Temple's inequality for a quadratic-plus-quartic potential in four dimensions

(a) A particle in four dimensions has H = −∇² + V with V = r⁴/2 − r² (ħ²/2m = 1). E₀ is its lowest energy. Enclose E₀ from the mean and variance of H in simple states, with a proved bound on the next level.
(b) E₀ is its lowest energy with angular momentum ℓ = 1. The rest is as in (a).
(c) E₀ is its lowest energy with angular momentum ℓ = 2. The rest is as in (a).

Bounds are rounded outwards (lower ones down, upper ones up), and energy variances are rounded up. Gaps and percentages come from the rounded numbers as printed.

(a) The ground state has no node, so work among radial states. Here ∇²ψ = ψ″ + 3ψ′/r, with weight r³.

Let E₁ be the next level in this sector. The harmonic potential V₀ = 9r²/4 has levels eₙ = (3/2)(4n + 4). Since
  V − V₀ + 16/3 = r⁴/2 − 13r²/4 + 16/3 = (1/2)(r² − 13/4)² + 5/96 ≥ 0
min–max gives E₁ ≥ 12 − 16/3 = 20/3.

If E₁ ≥ ρ, then (H − E₀)(H − ρ) ≥ 0, so a state of mean energy η < ρ and variance σ² gives Temple's bounds η − σ²/(ρ − η) ≤ E₀ ≤ η. Take ρ = 20/3.

For ψ = φ = e^(−2r²/3), (H − 16/3)ψ = (r⁴/2 − 25r²/9)φ. Averaging over the normalized φ², ⟨rⁿ⁺²⟩/⟨rⁿ⟩ = 3(n + 4)/8, so ⟨r²⟩ = 3/2, ⟨r⁴⟩ = 27/8, ⟨r⁶⟩ = 81/8 and ⟨r⁸⟩ = 1215/32. Then
  (ψ, (H − 16/3)ψ) = ⟨r⁴/2 − 25r²/9⟩ = 27/16 − 25/6 = −119/48
  ‖(H − 16/3)ψ‖² = ⟨r⁸/4 − 25r⁶/9 + 625r⁴/81⟩ = 1215/128 − 225/8 + 625/24 = 2845/384
so η = 16/3 − 119/48 = 137/48 and σ² = 2845/384 − (119/48)² = 2909/2304. Thus E₀ ≥ 137/48 − (2909/2304)/(20/3 − 137/48) = 11081/4392 > 2.522.

For ψ = (1 + r²/2)φ with φ = e^(−5r²/6), (H − 3)ψ = (r⁶/4 − 25r⁴/18 + 25r²/18 − 1/3)φ. Averaging over the normalized φ², ⟨rⁿ⁺²⟩/⟨rⁿ⟩ = 3(n + 4)/10, so ⟨r²⟩ = 6/5, ⟨r⁴⟩ = 54/25, ⟨r⁶⟩ = 648/125, ⟨r⁸⟩ = 1944/125, ⟨r¹⁰⟩ = 34992/625 and ⟨r¹²⟩ = 734832/3125. Then
  ‖ψ‖² = ⟨r⁴/4 + r² + 1⟩ = 27/50 + 6/5 + 1 = 137/50
  (ψ, (H − 3)ψ) = ⟨r⁸/8 − 4r⁶/9 − 25r⁴/36 + 11r²/9 − 1/3⟩ = 243/125 − 288/125 − 3/2 + 22/15 − 1/3 = −109/150
  ‖(H − 3)ψ‖² = ⟨r¹²/16 − 25r¹⁰/36 + 425r⁸/162 − 326r⁶/81 + 925r⁴/324 − 25r²/27 + 1/9⟩ = 45927/3125 − 972/25 + 204/5 − 2608/125 + 37/6 − 10/9 + 1/9 = 17237/18750
so η = 3 + (−109/150)/(137/50) = 1124/411 and σ² = (17237/18750)/(137/50) − (109/411)² < 0.266. Thus E₀ ≥ 1124/411 − 0.266/(20/3 − 1124/411) > 2.667.

So 2.667 ≤ E₀ ≤ 2.735, a gap of 2.1% of the zero-point energy (3.22). Numerically (uncertified) E₀ ≈ 2.7186. On the same scale the lower bounds 2.522 and 2.667 miss it by 6.1% and 1.6%, and the upper bounds 2.855 and 2.735 by 4.2% and 0.51%. Weinstein's η − σ, which is first order in σ, gives only E₀ ≥ 2.219 for the last state.

(b) Writing ψ = rYf(r), with Y a spherical harmonic, makes f a radial function in 6 dimensions, with ∇²f = f″ + 5f′/r and weight r⁵.

The harmonic potential V₀ = 9r²/4 has levels eₙ = (3/2)(4n + 6). Since
  V − V₀ + 16/3 = r⁴/2 − 13r²/4 + 16/3 = (1/2)(r² − 13/4)² + 5/96 ≥ 0
min–max gives E₁ ≥ 15 − 16/3 = 29/3.

Take ρ = 29/3.

For f = φ = e^(−3r²/4), (H − 9)f = (r⁴/2 − 13r²/4)φ. Averaging over the normalized φ², ⟨rⁿ⁺²⟩/⟨rⁿ⟩ = (n + 6)/3, so ⟨r²⟩ = 2, ⟨r⁴⟩ = 16/3, ⟨r⁶⟩ = 160/9 and ⟨r⁸⟩ = 640/9. Then
  (f, (H − 9)f) = ⟨r⁴/2 − 13r²/4⟩ = 8/3 − 13/2 = −23/6
  ‖(H − 9)f‖² = ⟨r⁸/4 − 13r⁶/4 + 169r⁴/16⟩ = 160/9 − 520/9 + 169/3 = 49/3
so η = 9 − 23/6 = 31/6 and σ² = 49/3 − (23/6)² = 59/36. Thus E₀ ≥ 31/6 − (59/36)/(29/3 − 31/6) = 389/81 > 4.802.

For f = (1 + r²)φ with φ = e^(−r²), (H − 5)f = (r⁶/2 − 9r⁴/2 + 10r² − 5)φ. Averaging over the normalized φ², ⟨rⁿ⁺²⟩/⟨rⁿ⟩ = (n + 6)/4, so ⟨r²⟩ = 3/2, ⟨r⁴⟩ = 3, ⟨r⁶⟩ = 15/2, ⟨r⁸⟩ = 45/2, ⟨r¹⁰⟩ = 315/4 and ⟨r¹²⟩ = 315. Then
  ‖f‖² = ⟨r⁴ + 2r² + 1⟩ = 3 + 3 + 1 = 7
  (f, (H − 5)f) = ⟨r⁸/2 − 4r⁶ + 11r⁴/2 + 5r² − 5⟩ = 45/4 − 30 + 33/2 + 15/2 − 5 = 1/4
  ‖(H − 5)f‖² = ⟨r¹²/4 − 9r¹⁰/2 + 121r⁸/4 − 95r⁶ + 145r⁴ − 100r² + 25⟩ = 315/4 − 2835/8 + 5445/8 − 1425/2 + 435 − 150 + 25 = 5/2
so η = 5 + (1/4)/7 = 141/28 and σ² = (5/2)/7 − (1/28)² = 279/784. Thus E₀ ≥ 141/28 − (279/784)/(29/3 − 141/28) = 1929/389 > 4.958.

So 4.958 ≤ E₀ ≤ 5.036, a gap of 1.4% of the height above the bottom of the well (5.51). Numerically (uncertified) E₀ ≈ 5.0103. On the same scale the lower bounds 4.802 and 4.958 miss it by 3.8% and 0.95%, and the upper bounds 5.167 and 5.036 by 2.8% and 0.47%. Weinstein's η − σ, which is first order in σ, gives only E₀ ≥ 4.439 for the last state.

(c) Writing ψ = r²Yf(r), with Y a spherical harmonic, makes f a radial function in 8 dimensions, with ∇²f = f″ + 7f′/r and weight r⁷.

The harmonic potential V₀ = 9r²/4 has levels eₙ = (3/2)(4n + 8). Since
  V − V₀ + 16/3 = r⁴/2 − 13r²/4 + 16/3 = (1/2)(r² − 13/4)² + 5/96 ≥ 0
min–max gives E₁ ≥ 18 − 16/3 = 38/3.

Take ρ = 38/3.

For f = φ = e^(−3r²/4), (H − 12)f = (r⁴/2 − 13r²/4)φ. Averaging over the normalized φ², ⟨rⁿ⁺²⟩/⟨rⁿ⟩ = (n + 8)/3, so ⟨r²⟩ = 8/3, ⟨r⁴⟩ = 80/9, ⟨r⁶⟩ = 320/9 and ⟨r⁸⟩ = 4480/27. Then
  (f, (H − 12)f) = ⟨r⁴/2 − 13r²/4⟩ = 40/9 − 26/3 = −38/9
  ‖(H − 12)f‖² = ⟨r⁸/4 − 13r⁶/4 + 169r⁴/16⟩ = 1120/27 − 1040/9 + 845/9 = 535/27
so η = 12 − 38/9 = 70/9 and σ² = 535/27 − (38/9)² = 161/81. Thus E₀ ≥ 70/9 − (161/81)/(38/3 − 70/9) = 973/132 > 7.371.

For f = (1 + r²)φ with φ = e^(−r²), (H − 8)f = (r⁶/2 − 9r⁴/2 + 11r² − 8)φ. Averaging over the normalized φ², ⟨rⁿ⁺²⟩/⟨rⁿ⟩ = (n + 8)/4, so ⟨r²⟩ = 2, ⟨r⁴⟩ = 5, ⟨r⁶⟩ = 15, ⟨r⁸⟩ = 105/2, ⟨r¹⁰⟩ = 210 and ⟨r¹²⟩ = 945. Then
  ‖f‖² = ⟨r⁴ + 2r² + 1⟩ = 5 + 4 + 1 = 10
  (f, (H − 8)f) = ⟨r⁸/2 − 4r⁶ + 13r⁴/2 + 3r² − 8⟩ = 105/4 − 60 + 65/2 + 6 − 8 = −13/4
  ‖(H − 8)f‖² = ⟨r¹²/4 − 9r¹⁰/2 + 125r⁸/4 − 107r⁶ + 193r⁴ − 176r² + 64⟩ = 945/4 − 945 + 13125/8 − 1605 + 965 − 352 + 64 = 31/8
so η = 8 + (−13/4)/10 = 307/40 and σ² = (31/8)/10 − (13/40)² = 451/1600. Thus E₀ ≥ 307/40 − (451/1600)/(38/3 − 307/40) = 9127/1198 > 7.618.

So 7.618 ≤ E₀ ≤ 7.675, a gap of 0.70% of the height above the bottom of the well (8.16). Numerically (uncertified) E₀ ≈ 7.6638. On the same scale the lower bounds 7.371 and 7.618 miss it by 3.6% and 0.56%, and the upper bounds 7.778 and 7.675 by 1.4% and 0.14%. Weinstein's η − σ, which is first order in σ, gives only E₀ ≥ 7.144 for the last state.